Raising a lower bound with cutting planes, one fixed square at a time: 4 electrons in 4 orbitals of the ethylenechloronium ion with its C2–H7 bond stretched to 1.25 Å

The ethylenechloronium ion (C₂H₄Cl⁺, SMILES C1C[Cl+]1, with its heavy atoms numbered from the left), with its C2–H7 bond stretched from 1.09 to 1.25 Å. Bond lengths in Å: C2–Cl 1.80. We keep 4 electrons in 4 localized RHF/6-31G* orbitals, and freeze the other 28. Filled in the mean field: 1 = σ(C2–H7), 2 = p(Cl). Empty: 3 = σ*(C2–Cl), 4 = σ*(C2–H7).

Let a_p and b_p remove an up and a down electron from orbital p, and E_pq = a_p†a_q + b_p†b_q. Then H = Σ h_pq E_pq + ½ Σ (pq|rs) (E_pq E_rs − δ_qr E_ps) is defined by these rounded integrals, with h_pq = h_qp and (pq|rs) = (qp|rs) = (rs|pq). Any others are set to zero. That can drop small repulsion integrals, apart from their mean field, which we add to h. With that and the rounding, this H is only a model of the active space. Energies are in millihartree.
h11 = −2083, h22 = −1834, h33 = −1559, h44 = −1351, h12 = −62, h13 = −44, h14 = −105, h23 = −77, h24 = −20, h34 = −51
(11|11) = 656, (11|22) = 269, (11|33) = 425, (11|44) = 608, (22|22) = 493, (22|33) = 399, (22|44) = 257, (33|33) = 533, (33|44) = 406, (44|44) = 622
(12|12) = 5, (13|13) = 29, (14|14) = 159, (23|23) = 53, (24|24) = 4, (34|34) = 23
(11|13) = 2, (11|14) = 20, (11|23) = 64, (11|24) = 18, (22|12) = 11, (22|13) = 22, (22|14) = 43, (22|23) = −40, (22|24) = −8, (22|34) = 13, (33|12) = 11, (33|13) = 14, (33|14) = 109, (33|23) = 42, (44|12) = −4, (44|14) = −24, (44|23) = 60, (44|24) = 19, (44|34) = −4
(12|13) = 11, (12|14) = 9, (12|23) = 3, (12|24) = 2, (12|34) = 8, (13|14) = 4, (13|24) = 6, (13|34) = 23, (14|23) = 25, (14|24) = −6, (14|34) = −2, (23|24) = 6, (23|34) = −3, (24|34) = 6

E₀ is the lowest energy of this finite-basis H for N↑ = 2 up and N↓ = 2 down electrons. Write u_p = a_p†a_p and d_p = b_p†b_p for the occupations. ⟨H⟩ is linear in the moments, the expectation values of normal-ordered products, which make up the reduced density matrices (RDMs). As H is real, we can take the state to be real, so that a product and its adjoint have the same moment. We also average every state over exchanging up and down, so that ⟨d1⟩ = ⟨u1⟩ and so on. Minimizing ⟨H⟩ over all values of the moments that meet a chosen set of necessary conditions is a semidefinite program, and gives a lower bound (the variational 2-RDM method, or bootstrap).

The N-representability conditions that we impose are:
- Sum rules: ⟨(N↑ − 2)X⟩ = ⟨(N↓ − 2)X⟩ = 0, where X is 1, a_p†a_q or b_p†b_q.
- The square O†O has ⟨O†O⟩ ≥ 0 for every real combination O of the operators in a chosen basis, so that their moment matrix ⟨A†B⟩ is positive semidefinite. It has a block for each way of changing N↑ and N↓, up to exchanging them: a†a (with b†b and 1), a†b, aa, ba, a†a†, a†b†, a and a†. Complete blocks give the P (pair), Q (hole pair) and G (particle–hole) conditions.

For a cubic operator O, the three-body terms cancel in the anticommutator {O†, O} = O†O + OO†, which we take as its square. So ⟨{O†, O}⟩ ≥ 0 is one more condition on the same moments (Erdahl). Cubic operators in the basis get blocks of their own, with entries ⟨{A†, B}⟩. The blocks are a†aa (with b†ba) and b†aa, which if complete give the T2 condition, and aaa and baa, which give T1.

This H is small enough to diagonalize, so we do that first. To make a trial state, we take the main kets of the exact lowest state, and optimize and round their amplitudes. This trial state, which we don't normalize, gives an upper bound. In its kets, pq creates the singlet pair a_p†b_q† + a_q†b_p†, and pp creates a_p†b_p†.
ψ = 1000|11 22⟩ − 113|22 44⟩ − 47|11 33⟩ − 19|22 33⟩ − 18|14 23⟩ + 11|11 23⟩ − 8|12 44⟩ − 7|13 24⟩ − 6|22 34⟩ + 6|33 44⟩ − 5|11 34⟩ − 5|14 22⟩ + 4|14 33⟩ + 2|11 24⟩ − 2|11 44⟩ − |23 44⟩
Its energy is U ≈ −5641.647, and its correlation energy, counted from its first ket, is 23. The orbitals hold 1.97, 1.99, 0.01 and 0.03 electrons. By the gap we mean U minus the lower bound, and by a gain or loss a rise or fall of the lower bound. We also use E₀ to judge our progress and decide when to stop.

We start with every linear and quadratic operator in the basis. The bound is then −5642.282.

Instead of enlarging the basis, we now add cutting planes: single conditions ⟨{O†, O}⟩ ≥ 0, in which O has up to 5 terms with fixed coefficients. The most violated cut on a few operators is the lowest eigenvector of their moment matrix at the minimizer. We also try 1 − θ times that matrix plus θ times the trial state's, which favours an O that nearly annihilates ψ. The eigenvectors are scaled and rounded to integers.

If the square averages to −v at the minimizer and to s in ψ, then moving the minimizer a fraction v/(v + s) of the way to ψ satisfies the cut. So its gain has the ceiling gap × v/(v + s). At each step we search the cubic operators for small sets that give a violated cut, and shortlist up to ten by cheap estimates that use ψ. We make their cuts for θ = 0, 0.5, 0.8 and 0.95, and discard any that the minimizer satisfies. We try the rest by solving again, and keep the best. Those that we show or work through are picked afterwards: the winner, and a random sample that favours cuts from the same set. Choices are made before rounding, and ties or very near ties are broken arbitrarily. Gains, losses and computed bounds follow from the rounded gaps, so a very small gain or loss shows as zero. Moments, matrix entries, weights and other diagnostics are each rounded from unrounded values, so they can disagree in the last digits, or show as zero when small. Numbers are computed in floating point unless they are called proved. Proved bounds are rounded outwards, and the windows between them come from the printed numbers, as do percentages. By the minimizer we mean the optimal moments, taken near their analytic centre if they aren't unique.

The dual solution is a certificate: it writes ⟨H⟩ as the bound plus nonnegative terms, such as weighted squares. A term's slack is its value in ψ, so the slacks add up to the gap and show where the bound, or ψ, falls short. In a tight certificate, an operator's square can therefore have a large weight only if the operator nearly annihilates ψ. A certificate's split into squares isn't unique, so squares that we quote in different places can come from different splits.

Step 1. The gap is 0.635. We try 24 cuts, and show 6.
Slack in each block or other part of the certificate, leaving out any that rounds to zero: a†a 0.40, a†b 0.07, aa 0.01, ba 0.06, a†a† 0.01, a†b† 0.09.
The minimizer has ⟨u3d4⟩ = 0.0010 (0.0005 in ψ) and ⟨u2u3⟩ = 0.00020 (0.00044 in ψ). For A = b4†a3a2, B = b4†a4a1 and C = b3†a4a2,
⟨{A†, A}⟩ = ⟨u4⟩ + ⟨u2u3⟩ − ⟨u2d4⟩ − ⟨u3d4⟩ = −0.00002
⟨{A†, B}⟩ = ⟨a1†a4†a3a2⟩ = −0.00002, ⟨{B†, B}⟩ = ⟨u4⟩ + ⟨u1u4⟩ − ⟨u1d4⟩ − ⟨u4d4⟩ = 0.0003
⟨{A†, C}⟩ = −⟨a3†b3†b4a4⟩ = −0.0025, ⟨{B†, C}⟩ = −⟨a1†b3†b4a2⟩ = 0.0017, ⟨{C†, C}⟩ = ⟨u3⟩ + ⟨u2u4⟩ − ⟨u2d3⟩ − ⟨u3d4⟩ = 0.0147
In ψ, these entries are 0.000422; −0.000097, 0.00016; −0.0022, 0.00106, 0.0148.
θ | O | ⟨{O†, O}⟩ | in ψ | ceiling | gain
0 | 4A − 2B + C | −0.011 | 0.0019 | 0.54 | 0.140
0.5 | 5A − 2B + C | −0.016 | 0.0017 | 0.57 | 0.157
0.8 | 5A − 3B + C | −0.018 | 0.0013 | 0.59 | 0.197
0.95 | 5A − 4B + C | −0.019 | 0.0013 | 0.59 | 0.183
0.95 | 5 b4a4a1 − 4 b4a3a2 − b3a3a1 | −0.019 | 0.0013 | 0.59 | 0.183
0.95 | 5 b3a3a2 − 4 b3a4a1 − b3a4a2 − b4a4a2 | −0.020 | 0.0007 | 0.61 | 0.135
We keep the square of 5 b4†a3a2 − 3 b4†a4a1 + b3†a4a2. Since b3†a4a2 takes an electron from the nearly empty σ*(C2–H7), and its adjoint puts an electron into the nearly full p(Cl), both nearly annihilate ψ, and its square averages to only 0.015 there.

Step 2. The gap is 0.438. We try 17 cuts, and show 6.
Terms with most slack, taking at most one from each block: the square of a1†a4 + b1†b4 − 0.16 u4 + 0.28 + … with weight 340 has 0.08; the square of a2†b2† − 0.15 a2†b3† − 0.15 a3†b2† + 0.12 a1†b1† + … with weight 285 has 0.038; the square of a3†b3 − 0.52 a1†b1 + 0.17 a4†b3 + 0.11 a4†b4 + … with weight 75 has 0.036.
The minimizer has ⟨a1†a3†a4a2⟩ = −0.0039 (−0.0027 in ψ; coefficient −68 in ⟨H⟩, counting every term with this moment) and ⟨u1u3⟩ = 0.0023 (0.0027 in ψ). For A = b4a3a1 and B = b4a4a2,
⟨{A†, A}⟩ = 1 − ⟨u1⟩ − ⟨u3⟩ − ⟨u4⟩ + ⟨u1u3⟩ + ⟨u1d4⟩ + ⟨u3d4⟩ = 0.00046
⟨{A†, B}⟩ = ⟨a1†a3†a4a2⟩ = −0.00387, ⟨{B†, B}⟩ = 1 − ⟨u2⟩ − 2⟨u4⟩ + ⟨u2u4⟩ + ⟨u2d4⟩ + ⟨u4d4⟩ = 0.0143
In ψ, these entries are 0.000737; −0.002735, 0.0149.
θ | O | ⟨{O†, O}⟩ | in ψ | ceiling | gain
0 | 4A + B | −0.0093 | 0.0048 | 0.289 | 0.039
0.8 | 5A + B | −0.013 | 0.0060 | 0.30 | 0.037
0.5 | 40 b1†a3a2 + b3†a2a1 | −0.68 | 0.16 | 0.35 | 0.085
0.95 | 11 b4†a4a2 + 2 b4†a3a1 + b1†a4a2 | −0.071 | 0.023 | 0.33 | 0.055
0.5 | 9 b4a3a1 + 2 b4a4a2 + b1a3a1 | −0.054 | 0.019 | 0.32 | 0.060
0 | 35 b1a4a1 + b3a4a3 | −0.49 | 0.19 | 0.32 | 0.064
We keep the square of 40 b1†a3a2 + b3†a2a1. To see why b1†a3a2 and b3†a2a1 go together, note that b1†a3a2|22 33⟩ = b3†a2a1|11 22⟩. These kets have amplitudes −19 and 1000 in ψ, so they cancel in b1†a3a2 + 0.019 b3†a2a1. Its square averages to 0.000067 in ψ, against 0.00042 for b1†a3a2 alone.

Step 3. The gap is 0.353. We try 12 cuts, and show 7.
The minimizer has ⟨d1a1†a3⟩ = 0.004 (0.000 in ψ; coefficient 8 in ⟨H⟩) and ⟨a1†a3⟩ = 0.004 (0.000 in ψ; coefficient −176 in ⟨H⟩). For A = b1†a2a1, B = b3†a3a2 and C = b1†a3a2,
⟨{A†, A}⟩ = ⟨u1⟩ + ⟨u1u2⟩ − ⟨u1d1⟩ − ⟨u1d2⟩ = 0.00004
⟨{A†, B}⟩ = ⟨a1†b3†b1a3⟩ = −0.00035, ⟨{B†, B}⟩ = ⟨u3⟩ + ⟨u2u3⟩ − ⟨u2d3⟩ − ⟨u3d3⟩ = 0.00003
⟨{A†, C}⟩ = ⟨d1a1†a3⟩ − ⟨u2a1†a3⟩ = 0.0002, ⟨{B†, C}⟩ = ⟨a1†a3⟩ − ⟨d2a1†a3⟩ − ⟨d3a1†a3⟩ = 0.0002, ⟨{C†, C}⟩ = ⟨u1⟩ − ⟨u1d2⟩ − ⟨u1d3⟩ + ⟨u2u3⟩ = 0.0003
In ψ, these entries are 0.000278; −0.000151, 0.000156; 0.00001, −0.000014, 0.00042.
θ | O | ⟨{O†, O}⟩ | in ψ | ceiling | gain
0 | 2A + 2B − C | −0.0038 | 0.0010 | 0.279 | 0.028
0.8 | 4B + 3A − C | −0.010 | 0.0018 | 0.30 | 0.028
0.95 | 3B + 2A | −0.0038 | 0.00070 | 0.30 | 0.019
0 | 2 b3†b1a3 − u3a1 + d3a1 + b3†b4a3 | −0.0024 | 0.0025 | 0.173 | 0.017
0 | b1†a2a1 + b3†a3a2 | −0.00063 | 0.00013 | 0.293 | 0.020
0.95 | 5 b1†a2a1 − 3 b4†a4a2 | −0.0047 | 0.00070 | 0.31 | 0.014
0 | b3a4a1 + b1a4a3 | −0.00063 | 0.00013 | 0.293 | 0.020
We keep the square of 2 b1†a2a1 + 2 b3†a3a2 − b1†a3a2. Since b1†a3a2 takes an electron from the nearly empty σ*(C2–Cl), and its adjoint puts an electron into the nearly full p(Cl), both nearly annihilate ψ, and its square averages to only 0.0004 there.

Step 4. The gap is 0.325. We try 20 cuts, and show 8.
Slack by part: a†a 0.124, a†b 0.036, aa 0.008, ba 0.036, a†a† 0.008, a†b† 0.039, cuts 0.074.
Terms with most slack: the square of a1†a4 + b1†b4 + 0.11 u3 + 0.11 d3 + … with weight 369 has 0.06; the square of b1†a3a2 + 0.03 b3†a2a1 with weight 347 has 0.036.
The minimizer has ⟨u1d3⟩ = 0.0021 (0.0025 in ψ) and ⟨u4⟩ = 0.01360 (0.01331 in ψ). For A = b3a4a1, B = b2a3a1 and C = b4a4a2,
⟨{A†, A}⟩ = 1 − ⟨u1⟩ − ⟨u3⟩ − ⟨u4⟩ + ⟨u1u4⟩ + ⟨u1d3⟩ + ⟨u3d4⟩ = 0.00004
⟨{A†, B}⟩ = ⟨a2†b3†b4a3⟩ = −0.00016, ⟨{B†, B}⟩ = 1 − ⟨u1⟩ − ⟨u2⟩ − ⟨u3⟩ + ⟨u1u3⟩ + ⟨u1d2⟩ + ⟨u2d3⟩ = 0.001
⟨{A†, C}⟩ = ⟨a1†b3†b4a2⟩ = −0.00156, ⟨{B†, C}⟩ = 0, ⟨{C†, C}⟩ = 1 − ⟨u2⟩ − 2⟨u4⟩ + ⟨u2u4⟩ + ⟨u2d4⟩ + ⟨u4d4⟩ = 0.0143
In ψ, these entries are 0.0001563; −0.000048, 0.00082; −0.001062, 0, 0.0149.
θ | O | ⟨{O†, O}⟩ | in ψ | ceiling | gain
0 | 8A + B + C | −0.010 | 0.0080 | 0.181 | 0.005
0.5 | 9A + B + C | −0.012 | 0.0084 | 0.191 | 0.007
0.8 | 11A + B + C | −0.018 | 0.010 | 0.209 | 0.008
0.95 | 12A + B + C | −0.020 | 0.012 | 0.203 | 0.008
0.5 | 7 b1†a3a1 − 7 b3†a3a2 − 6 b2†a3a2 + 2 b1†a4a2 − b2†a3a1 | −0.044 | 0.016 | 0.238 | 0.014
0.8 | 11 b4†a4a1 + 10 b1†a4a1 − 7 b3†a4a3 − b3†a3a1 − b3†a4a2 | −0.053 | 0.015 | 0.253 | 0.008
0.5 | 5 b1a3a2 + 4 b4a3a2 − 3 b3a2a1 + 3 b3a4a2 + b3a3a1 | −0.018 | 0.0070 | 0.234 | 0.013
0.5 | 7 b3a4a1 + 7 b1a4a2 + 6 b2a4a1 + 2 b1a3a1 − b2a4a2 | −0.044 | 0.016 | 0.238 | 0.014
We keep the square of 7 b1†a3a1 − 7 b3†a3a2 − 6 b2†a3a2 + 2 b1†a4a2 − b2†a3a1.

Step 5. The gap is 0.311. We try 26 cuts, and show 6.
The minimizer has ⟨u2d3⟩ = 0.00072 (0.00095 in ψ) and ⟨u1d3⟩ = 0.00222 (0.00250 in ψ). For A = b3a2a1 and B = b2a3a1,
⟨{A†, A}⟩ = 1 − ⟨u1⟩ − ⟨u2⟩ − ⟨u3⟩ + ⟨u1u2⟩ + ⟨u1d3⟩ + ⟨u2d3⟩ = 0.000147
⟨{A†, B}⟩ = ⟨a2†b3†b2a3⟩ = 0.000496, ⟨{B†, B}⟩ = 1 − ⟨u1⟩ − ⟨u2⟩ − ⟨u3⟩ + ⟨u1u3⟩ + ⟨u1d2⟩ + ⟨u2d3⟩ = 0.00083
In ψ, these entries are 0.000358; 0.0005094, 0.00082.
θ | O | ⟨{O†, O}⟩ | in ψ | ceiling | gain
0 | 2A − B | −0.00057 | 0.00021 | 0.227 | 0.005
0.5 | 5A − 3B | −0.0037 | 0.0010 | 0.245 | 0.007
0.8 | 3A − 2B | −0.0013 | 0.00039 | 0.239 | 0.008
0 | 18 b4†a4a3 − 16 b4†a4a2 − 12 b2†a4a1 − 12 b4†a3a1 − b1†a4a3 | −0.27 | 0.086 | 0.236 | 0.025
0.95 | 10 b3a2a1 + 6 b1a4a1 − 5 b3a4a2 − 3 b4a4a1 + b2a4a2 | −0.054 | 0.0067 | 0.277 | 0.011
0 | 5 b4a2a1 + 5 b3a4a1 − 3 b2a3a2 + 2 b2a4a1 + b4a4a2 | −0.016 | 0.0051 | 0.236 | 0.011
We keep the square of 18 b4†a4a3 − 16 b4†a4a2 − 12 b2†a4a1 − 12 b4†a3a1 − b1†a4a3. Note that (b4†a3a1)†|22 44⟩ = (b1†a4a3)†|11 22⟩. These kets have amplitudes −113 and 1000 in ψ, so they cancel in the adjoint of b4†a3a1 + 0.11 b1†a4a3. Its square averages to 0.0023 in ψ, against 0.015 for b4†a3a1 alone.

Step 6. The gap is 0.286. We try 18 cuts, and show 7.
The minimizer has ⟨d1a2†a3⟩ = 0.01007 (0.01028 in ψ; coefficient 256 in ⟨H⟩). For A = b1†a2a1, B = b1†a3a1, C = b3†a4a1 and D = b4†a3a1,
⟨{A†, A}⟩ = ⟨u1⟩ + ⟨u1u2⟩ − ⟨u1d1⟩ − ⟨u1d2⟩ = 0.00014
⟨{A†, B}⟩ = ⟨u1a2†a3⟩ − ⟨d1a2†a3⟩ = 0.00026, ⟨{B†, B}⟩ = ⟨u1⟩ + ⟨u1u3⟩ − ⟨u1d1⟩ − ⟨u1d3⟩ = 0.00076
⟨{A†, C}⟩ = −⟨a1†b4†b2a3⟩ = 0.00008, ⟨{B†, C}⟩ = −⟨a1†b4†b3a3⟩ = 0.00007, ⟨{C†, C}⟩ = ⟨u3⟩ + ⟨u1u4⟩ − ⟨u1d3⟩ − ⟨u3d4⟩ = 0.00043
⟨{A†, D}⟩ = −⟨a1†b3†b2a4⟩ = −0.00160, ⟨{B†, D}⟩ = ⟨a1†a4⟩ − ⟨d1a1†a4⟩ − ⟨d3a1†a4⟩ = 0.00123, ⟨{C†, D}⟩ = −⟨a3†b3†b4a4⟩ = −0.00193, ⟨{D†, D}⟩ = ⟨u4⟩ + ⟨u1u3⟩ − ⟨u1d4⟩ − ⟨u3d4⟩ = 0.0148
In ψ, these entries are 0.000278; 0.000062, 0.00074; 0.000227, −0.00010, 0.000426; −0.001673, 0.00095, −0.0022, 0.0149.
θ | O | ⟨{O†, O}⟩ | in ψ | ceiling | gain
0 | 4A − 2B + 2C + D | −0.0071 | 0.0015 | 0.236 | 0.020
0.5 | 5A − 2B + 2C + D | −0.010 | 0.0013 | 0.253 | 0.022
0.95 | 10A + 5C − 3B + 2D | −0.036 | 0.0044 | 0.255 | 0.016
0.8 | 4 b4†a3a2 + 3 b2†a3a2 + 2 b3†a3a1 + 2 b4†a4a3 + b3†a4a2 | −0.010 | 0.0014 | 0.251 | 0.010
0 | 3 b1a4a3 + 2 b4a3a1 − b4a2a1 | −0.0016 | 0.00037 | 0.232 | 0.013
0.8 | 5 b1a4a3 + 2 b3a3a2 + 2 b1a4a2 − b4a4a2 | −0.010 | 0.0013 | 0.253 | 0.022
0.8 | 7 b1a4a3 + 2 b1a4a2 − b4a4a2 | −0.010 | 0.0025 | 0.229 | 0.012
We keep the square of 5 b1†a2a1 − 2 b1†a3a1 + 2 b3†a4a1 + b4†a3a1.

Step 7. The gap is 0.264. We try 22 cuts, and show 5.
The minimizer has ⟨u4⟩ = 0.01352 (0.01331 in ψ). For A = b3a4a1 and B = b4a3a1,
⟨{A†, A}⟩ = 1 − ⟨u1⟩ − ⟨u3⟩ − ⟨u4⟩ + ⟨u1u4⟩ + ⟨u1d3⟩ + ⟨u3d4⟩ = 0.00009
⟨{A†, B}⟩ = ⟨a3†b4†b3a4⟩ = 0.00040, ⟨{B†, B}⟩ = 1 − ⟨u1⟩ − ⟨u3⟩ − ⟨u4⟩ + ⟨u1u3⟩ + ⟨u1d4⟩ + ⟨u3d4⟩ = 0.0005
In ψ, these entries are 0.000156; 0.000308, 0.00074.
θ | O | ⟨{O†, O}⟩ | in ψ | ceiling | gain
0 | 2A − B | −0.00074 | 0.00013 | 0.225 | 0.005
0.95 | 5A − 2B | −0.0038 | 0.00070 | 0.223 | 0.005
0.5 | 10 b1†a3a1 − 4 b2†a4a1 + 3 b4†a4a2 + 2 b1†a4a2 − b2†a3a1 | −0.030 | 0.010 | 0.198 | 0.015
0.8 | 10 b3a4a1 − 8 b4a3a1 + 2 b1a4a2 − b4a4a2 | −0.038 | 0.0027 | 0.246 | 0.008
0 | 6 b4a3a1 − 5 b3a4a1 + b4a4a2 | −0.012 | 0.0047 | 0.190 | 0.006
We keep the square of 10 b1†a3a1 − 4 b2†a4a1 + 3 b4†a4a2 + 2 b1†a4a2 − b2†a3a1.

Step 8. The gap is 0.249. We try 18 cuts, and show 6.
The minimizer has ⟨d2a1†a4⟩ = −0.0048 (−0.0045 in ψ; coefficient 172 in ⟨H⟩) and ⟨u3⟩ = 0.00347 (0.00326 in ψ). For A = b3a2a1, B = b1a3a2 and C = b4a3a2,
⟨{A†, A}⟩ = 1 − ⟨u1⟩ − ⟨u2⟩ − ⟨u3⟩ + ⟨u1u2⟩ + ⟨u1d3⟩ + ⟨u2d3⟩ = 0.00028
⟨{A†, B}⟩ = −⟨a1†b3†b1a3⟩ = 0.00023, ⟨{B†, B}⟩ = 1 − ⟨u1⟩ − ⟨u2⟩ − ⟨u3⟩ + ⟨u1d2⟩ + ⟨u1d3⟩ + ⟨u2u3⟩ = 0.00021
⟨{A†, C}⟩ = −⟨a1†b3†b4a3⟩ = 0.00020, ⟨{B†, C}⟩ = −⟨a1†a4⟩ + ⟨d2a1†a4⟩ + ⟨d3a1†a4⟩ = −0.00009, ⟨{C†, C}⟩ = 1 − ⟨u2⟩ − ⟨u3⟩ − ⟨u4⟩ + ⟨u2u3⟩ + ⟨u2d4⟩ + ⟨u3d4⟩ = 0.00017
In ψ, these entries are 0.00036; 0.00015, 0.00016; 0.00008, −0.00002, 0.00016.
θ | O | ⟨{O†, O}⟩ | in ψ | ceiling | gain
0 | A − B − C | −0.00038 | 0.00018 | 0.169 | 0.006
0.8 | 3B − 2A + 2C | −0.0018 | 0.00084 | 0.170 | 0.005
0.5 | 4 b2†a3a2 + 4 b3†a3a2 + 3 b1†a2a1 + 3 b4†a4a3 + 2 b4†a3a2 | −0.010 | 0.0021 | 0.206 | 0.012
0.8 | 3 b1†a4a1 − 2 b3†a4a3 + 2 b4†a4a1 + 2 b4†a4a3 − b2†a4a1 | −0.0035 | 0.00055 | 0.215 | 0.008
0.8 | 3 b1†a4a1 − 2 b3†a4a3 + 2 b4†a4a1 | −0.0018 | 0.00084 | 0.170 | 0.005
0 | 4 b4a4a1 + 3 b4a2a1 + 3 b2a4a1 − 2 b3a4a2 − b3a3a1 | −0.0091 | 0.0016 | 0.212 | 0.006
We keep the square of 4 b2†a3a2 + 4 b3†a3a2 + 3 b1†a2a1 + 3 b4†a4a3 + 2 b4†a3a2.

Step 9. The gap is 0.237. We try 15 cuts, and show 7.
The minimizer has ⟨u3⟩ = 0.00347 (0.00326 in ψ) and ⟨u2a1†a4⟩ = −0.00478 (−0.00453 in ψ; coefficient 164 in ⟨H⟩). For A = b3a2a1, B = b1a4a1, C = b3a4a2 and D = b2a4a2,
⟨{A†, A}⟩ = 1 − ⟨u1⟩ − ⟨u2⟩ − ⟨u3⟩ + ⟨u1u2⟩ + ⟨u1d3⟩ + ⟨u2d3⟩ = 0.000287
⟨{A†, B}⟩ = ⟨a1†b4†b2a3⟩ = −0.000277, ⟨{B†, B}⟩ = 1 − 2⟨u1⟩ − ⟨u4⟩ + ⟨u1u4⟩ + ⟨u1d1⟩ + ⟨u1d4⟩ = 0.00039
⟨{A†, C}⟩ = ⟨a1†a4⟩ − ⟨u2a1†a4⟩ − ⟨d3a1†a4⟩ = 0.000255, ⟨{B†, C}⟩ = ⟨a1†b1†b3a2⟩ = 0.000222, ⟨{C†, C}⟩ = 1 − ⟨u2⟩ − ⟨u3⟩ − ⟨u4⟩ + ⟨u2u4⟩ + ⟨u2d3⟩ + ⟨u3d4⟩ = 0.000764
⟨{A†, D}⟩ = −⟨a1†b3†b2a4⟩ = −0.00147, ⟨{B†, D}⟩ = ⟨a1†b1†b2a2⟩ = 0.000734, ⟨{C†, D}⟩ = −⟨a2†a3⟩ + ⟨d2a2†a3⟩ + ⟨d4a2†a3⟩ = 0.00092, ⟨{D†, D}⟩ = 1 − 2⟨u2⟩ − ⟨u4⟩ + ⟨u2u4⟩ + ⟨u2d2⟩ + ⟨u2d4⟩ = 0.0148
In ψ, these entries are 0.000358; −0.000227, 0.000423; 0.000083, 0.00022, 0.00082; −0.00167, 0.00116, 0.00078, 0.0148.
θ | O | ⟨{O†, O}⟩ | in ψ | ceiling | gain
0 | 8A + 5B − 4C + D | −0.016 | 0.0078 | 0.159 | 0.003
0.5 | 9A + 5B − 4C + D | −0.019 | 0.0076 | 0.169 | 0.003
0.95 | 10A + 6B − 4C + D | −0.022 | 0.0088 | 0.169 | 0.003
0.5 | 3 b2†a2a1 + 3 b3†a3a2 + 3 b4†a3a2 − 2 b1†a3a2 | −0.0048 | 0.00077 | 0.204 | 0.007
0 | 6 b3†a3a1 + 6 b3†a4a3 + 4 b1†a3a2 − b2†a3a1 + b3†a4a2 | −0.018 | 0.0062 | 0.176 | 0.009
0.5 | 8 b3a2a1 − 7 b3a4a2 + 6 b1a4a1 − b3a3a1 + b2a4a2 | −0.032 | 0.0066 | 0.196 | 0.008
0.95 | 2 b3a4a1 + 2 b4a4a1 + 2 b2a4a3 − b1a4a1 | −0.0018 | 0.00031 | 0.202 | 0.005
We keep the square of 6 b3†a3a1 + 6 b3†a4a3 + 4 b1†a3a2 − b2†a3a1 + b3†a4a2.

Step 10. The gap is 0.228. We try 20 cuts, and show 6.
The minimizer has ⟨a1†b4†b3a2⟩ = −0.00006 (−0.00032 in ψ; coefficient 32 in ⟨H⟩) and ⟨u4d4⟩ = 0.01296 (0.01272 in ψ). For A = b4†a4a2, B = b3†a4a1, C = b1†a3a1 and D = b4†a3a1,
⟨{A†, A}⟩ = ⟨u4⟩ + ⟨u2u4⟩ − ⟨u2d4⟩ − ⟨u4d4⟩ = 0.00058
⟨{A†, B}⟩ = −⟨a1†b4†b3a2⟩ = 0.000058, ⟨{B†, B}⟩ = ⟨u3⟩ + ⟨u1u4⟩ − ⟨u1d3⟩ − ⟨u3d4⟩ = 0.00041
⟨{A†, C}⟩ = 0, ⟨{B†, C}⟩ = −⟨a1†b4†b3a3⟩ = −0.00003, ⟨{C†, C}⟩ = ⟨u1⟩ + ⟨u1u3⟩ − ⟨u1d1⟩ − ⟨u1d3⟩ = 0.00063
⟨{A†, D}⟩ = ⟨a1†a3†a4a2⟩ = −0.00288, ⟨{B†, D}⟩ = −⟨a3†b3†b4a4⟩ = −0.002055, ⟨{C†, D}⟩ = ⟨a1†a4⟩ − ⟨d1a1†a4⟩ − ⟨d3a1†a4⟩ = 0.0011, ⟨{D†, D}⟩ = ⟨u4⟩ + ⟨u1u3⟩ − ⟨u1d4⟩ − ⟨u3d4⟩ = 0.0147
In ψ, these entries are 0.000737; 0.000324, 0.000426; 0, −0.00010, 0.00074; −0.002735, −0.00220, 0.00095, 0.0149.
θ | O | ⟨{O†, O}⟩ | in ψ | ceiling | gain
0 | 3A + 2B − C + D | −0.0047 | 0.0012 | 0.182 | 0.016
0.5 | 3B + 3A − C + D | −0.0063 | 0.0010 | 0.197 | 0.018
0.95 | 7B + 5A − 2C + 2D | −0.023 | 0.0034 | 0.199 | 0.017
0.95 | 4 b4†a3a2 − 2 b1†a4a1 + 2 b3†a3a1 + b3†a4a2 | −0.0033 | 0.0012 | 0.167 | 0.011
0.8 | 7 b3†a4a1 + 5 b4†a4a2 + 2 b4†a3a1 | −0.017 | 0.0053 | 0.174 | 0.015
0 | 3 b4a3a1 − 2 b3a3a2 − b1a4a2 + b4a4a2 | −0.0047 | 0.0012 | 0.182 | 0.016
We keep the square of 3 b3†a4a1 + 3 b4†a4a2 − b1†a3a1 + b4†a3a1.

Step 11. The gap is 0.210. We try 22 cuts, and show 6.
Slack by part: a†a 0.059, a†b 0.006, aa 0.004, ba 0.012, a†a† 0.003, a†b† 0.037, cuts 0.089.
Terms with most slack: the square of a1†a4 + b1†b4 + 0.2 a2†a3 + 0.2 b2†b3 + … with weight 272 has 0.031; the square of b4†a3a2 − 0.6 b4†a4a1 + 0.2 b3†a4a2 with weight 450 has 0.024; the square of b4†a4a3 − 0.89 b4†a4a2 − 0.67 b2†a4a1 − 0.67 b4†a3a1 + … with weight 80 has 0.021.
The minimizer has ⟨a1†a4⟩ = −0.0053 (−0.0048 in ψ; coefficient −420 in ⟨H⟩). For A = b1†a4a1, B = b3†a4a3 and C = b4†a4a1,
⟨{A†, A}⟩ = ⟨u1⟩ + ⟨u1u4⟩ − ⟨u1d1⟩ − ⟨u1d4⟩ = 0.00018
⟨{A†, B}⟩ = −⟨a1†b3†b1a3⟩ = 0.000183, ⟨{B†, B}⟩ = ⟨u3⟩ + ⟨u3u4⟩ − ⟨u3d3⟩ − ⟨u3d4⟩ = 0.00026
⟨{A†, C}⟩ = ⟨a1†a4⟩ − ⟨d1a1†a4⟩ − ⟨d4a1†a4⟩ = −0.00008, ⟨{B†, C}⟩ = −⟨a1†b3†b4a3⟩ = 0.000164, ⟨{C†, C}⟩ = ⟨u4⟩ + ⟨u1u4⟩ − ⟨u1d4⟩ − ⟨u4d4⟩ = 0.00016
In ψ, these entries are 0.00016; 0.00015, 0.00036; −0.00002, 0.00008, 0.00016.
θ | O | ⟨{O†, O}⟩ | in ψ | ceiling | gain
0 | A − B + C | −0.00025 | 0.00018 | 0.122 | 0.002
0.8 | 3A − 2B + 2C | −0.0012 | 0.00084 | 0.124 | 0.001
0 | 4 b4†a4a1 + 3 b1†a4a1 − 3 b3†a4a3 + 2 b1†a2a1 − 2 b3†a4a1 | −0.0050 | 0.00066 | 0.186 | 0.003
0.95 | 15 b1†a4a1 − 11 b3†a4a3 + 11 b4†a4a1 + 9 b4†a4a2 + 2 b4†a3a1 | −0.057 | 0.0035 | 0.198 | 0.002
0.8 | 3 b3a2a1 − 3 b1a3a2 − 3 b4a3a2 + b1a4a1 | −0.0029 | 0.0012 | 0.149 | 0.003
0 | b3a2a1 − b1a3a2 − b4a3a2 | −0.00025 | 0.00018 | 0.122 | 0.002
We keep the square of 4 b4†a4a1 + 3 b1†a4a1 − 3 b3†a4a3 + 2 b1†a2a1 − 2 b3†a4a1.

Steps 12 to 16, showing only what we keep:
step | gap | θ | O | ⟨{O†, O}⟩ | in ψ | ceiling | gain
12 | 0.207 | 0.5 | 7 b2†a4a1 + 7 b2†a4a2 − 5 b1†a3a1 + 5 b2†a2a1 + 2 b2†a3a1 | −0.015 | 0.0078 | 0.136 | 0.005
13 | 0.202 | 0.95 | 16 b4†a3a2 − 11 b4†a4a1 − 4 b4†a4a2 + 3 b3†a4a2 | −0.025 | 0.0030 | 0.180 | 0.013
14 | 0.189 | 0.5 | 7 b1†a4a1 + 4 b1†a3a1 − 4 b2†a4a1 + 2 b3†a4a1 − b2†a3a1 | −0.0077 | 0.0011 | 0.165 | 0.008
15 | 0.181 | 0.5 | 12 b4†a4a3 − 4 b1†a3a2 + 4 b4†a4a2 + 3 b2†a4a2 + 2 b1†a4a2 | −0.018 | 0.0048 | 0.143 | 0.005
16 | 0.176 | 0.5 | 3 b3†a3a2 + 2 b1†a2a1 + 2 b2†a3a2 − b1†a3a2 + b4†a3a2 | −0.0017 | 0.00089 | 0.116 | 0.005

With 16 cuts, the bound is −5641.818 and the gap is 0.171. We stop here to keep the program small. These are the cuts' weights in the final certificate, and what each is now worth:
step | gain when added | weight now | loss if removed now
1 | 0.197 | 3.8 | 0.002
2 | 0.085 | 0 | 0.000
3 | 0.028 | 0 | 0.000
4 | 0.014 | 0 | 0.000
5 | 0.025 | 0.27 | 0.052
6 | 0.022 | 4.3 | 0.016
7 | 0.015 | 0 | 0.000
8 | 0.012 | 0.72 | 0.001
9 | 0.009 | 1.7 | 0.020
10 | 0.018 | 12 | 0.038
11 | 0.003 | 2.0 | 0.007
12 | 0.005 | 0.48 | 0.006
13 | 0.013 | 0.92 | 0.011
14 | 0.008 | 2.6 | 0.013
15 | 0.005 | 0.60 | 0.007
16 | 0.005 | 3.6 | 0.005
Putting the cuts' terms into the basis instead (22 more operators), so that the solver can choose the coefficients, leaves a gap of 0.032.

Completing every cubic block would leave a gap of 0.011.

The sum-of-squares certificate for the conditions that we chose, rounded to rational numbers and verified in exact arithmetic, proves E₀ ≥ −5641.819.

With the trial state, we have proved −5641.819 ≤ E₀ ≤ −5641.647, a window of 0.172, or 0.75% of ψ's correlation energy. Our earlier diagonalization gave E₀ ≈ −5641.658, so the lower bound is off by 0.161 and the upper by 0.011.